Local energies of the spin-½ Ising chain with a field along x

Each site n ∈ ℤ has a spin Sₙ of length ½ (ħ = 1), and

H = Σₙ [−SᶻₙSᶻₙ₊₁ − 0.75 Sˣₙ].

Bound the ground-state energy per site, e, by Barta's inequality with Jastrow functions.

Bounds are rounded outwards (lower ones down, upper ones and ⟨H⟩ up), but a fraction's decimal after ≈ is rounded to the nearest. Gaps come from the printed bounds.

No off-diagonal element in the z basis is positive. The ground state is then nonnegative, so for any ψ > 0, e is an average of the local energy Hψ/ψ per site over configurations, and at least its minimum.

For ψ = 1 the local energy is −0.625 on the repeated pattern ↑, −0.125 on ↑↓, −7/24 on ↑↑↓ and −0.375 on ↑↑↑↓, and a search of all patterns finds nothing lower than −0.625.

For ψ = Πₙ u^(2 SᶻₙSᶻₙ₊₁), lowering Sᶻₙ multiplies ψ by u^(−2Sᶻₙ₋₁ − 2Sᶻₙ₊₁) (with the values before the move).

pattern | local energy | at u = 4/3
↑ | −0.25 − 0.375u⁻² | −0.4609
↑↓ | 0.25 − 0.375u² | −0.4167
↑↑↓ | −1/6 − 0.125u² | −0.3889
↑↑↑↓ | −0.1875 − 0.09375(u⁻² + u²) | −0.4069

Each piece of the local energy depends on at most three consecutive spins, so a configuration is a path through overlapping words, and the lowest is a cycle. The table shows a few, including the lowest from a search of them all, the pattern ↑, so e ≥ −59/128 ≈ −0.4609. In units of 1/384, the pieces that depend on a word's last spin and on none later add up to −177 on ↑↑↑, −48 on ↑↑↓, −160 on ↑↓↑, −240 on ↑↓↓, −240 on ↓↑↑, −160 on ↓↑↓, −48 on ↓↓↑, −177 on ↓↓↓. With V equal to 0 on ↑↑, −63 on ↑↓, −63 on ↓↑, 0 on ↓↓, adding V(word without its first spin) − V(word without its last) brings each to −177 or more.

For ψ = Πₙ u^(2 SᶻₙSᶻₙ₊₁) v^(2 SᶻₙSᶻₙ₊₂), lowering Sᶻₙ multiplies ψ by u^(−2Sᶻₙ₋₁ − 2Sᶻₙ₊₁) v^(−2Sᶻₙ₋₂ − 2Sᶻₙ₊₂).

pattern | local energy | at u = 19/14, v = 16/15
↑ | −0.25 − 0.375u⁻²v⁻² | −0.42895
↑↓ | 0.25 − 0.375u²v⁻² | −0.3571
↑↑↓ | −1/6 − 0.125u²v² | −0.4286
↑↑↑↓ | −0.09375(u⁻²v² + u²v²) − 0.1875v⁻² | −0.4192
↑↑↓↓ | −0.375v² | −0.4267

With words of five spins, the search finds no cycle below the pattern ↑, so e ≥ −0.4290.

A matrix-product state of bond dimension 16 gives e ≤ −0.41798. Each row below optimizes one factor for every product of z components of its type and of even degree. The factors printed above were simplified, so a row of the same type can do better. A gap is the distance to −0.41798 as a fraction of |e| ≈ 0.41798.

products | factors | e ≥ | gap | some lowest patterns | ⟨H⟩ in ψ | time
pairs, distance ≤ 1 | 1 | −0.451 | 7.9% | ↑, ↑↓ | −0.4163 | 0.01 s
pairs, distance ≤ 2 | 2 | −0.429 | 2.6% | ↑, ↑↑↓, ↑↑↓↓ | −0.41764 | 0.01 s
pairs, distance ≤ 3 | 3 | −0.4238 | 1.4% | ↑, ↑↑↑↓, ↑↑↓↓ | −0.41781 | 0.02 s
pairs, distance ≤ 4 | 4 | −0.42221 | 1.0% | ↑, ↑↑↑↑↓, ↑↑↑↓↓ | −0.41784 | 0.03 s
pairs, distance ≤ 5 | 5 | −0.4217 | 0.89% | ↑, ↑↑↑↑↑↓, ↑↑↑↑↓↓ | −0.41784 | 0.05 s
pairs, distance ≤ 6 | 6 | −0.4214 | 0.82% | ↑↑↑↓, ↑↑↑↑↓, ↑↑↑↑↑↓ | not computed | 0.1 s
degree ≤ 4, distance ≤ 5 | 15 | −0.4191 | 0.27% | ↑, ↑↓↓, ↑↑↑↑↑↓ | −0.41797 | 0.1 s
degree ≤ 4, distance ≤ 6 | 26 | −0.41860 | 0.15% | ↑, ↑↑↓↓, ↑↑↑↑↑↑↓ | not computed | 0.4 s

So local energies and that state give −0.41860 ≤ e ≤ −0.41798. The lower bound comes from the optimized factors of the row “degree ≤ 4, distance ≤ 6”, by a separate certificate that is not printed. For comparison, locally translation-invariant density matrices on six spins give e ≥ −0.4191 (0.1 s), a gap of 0.00112, which is 1.8 times wider than the 0.00062 of local energies.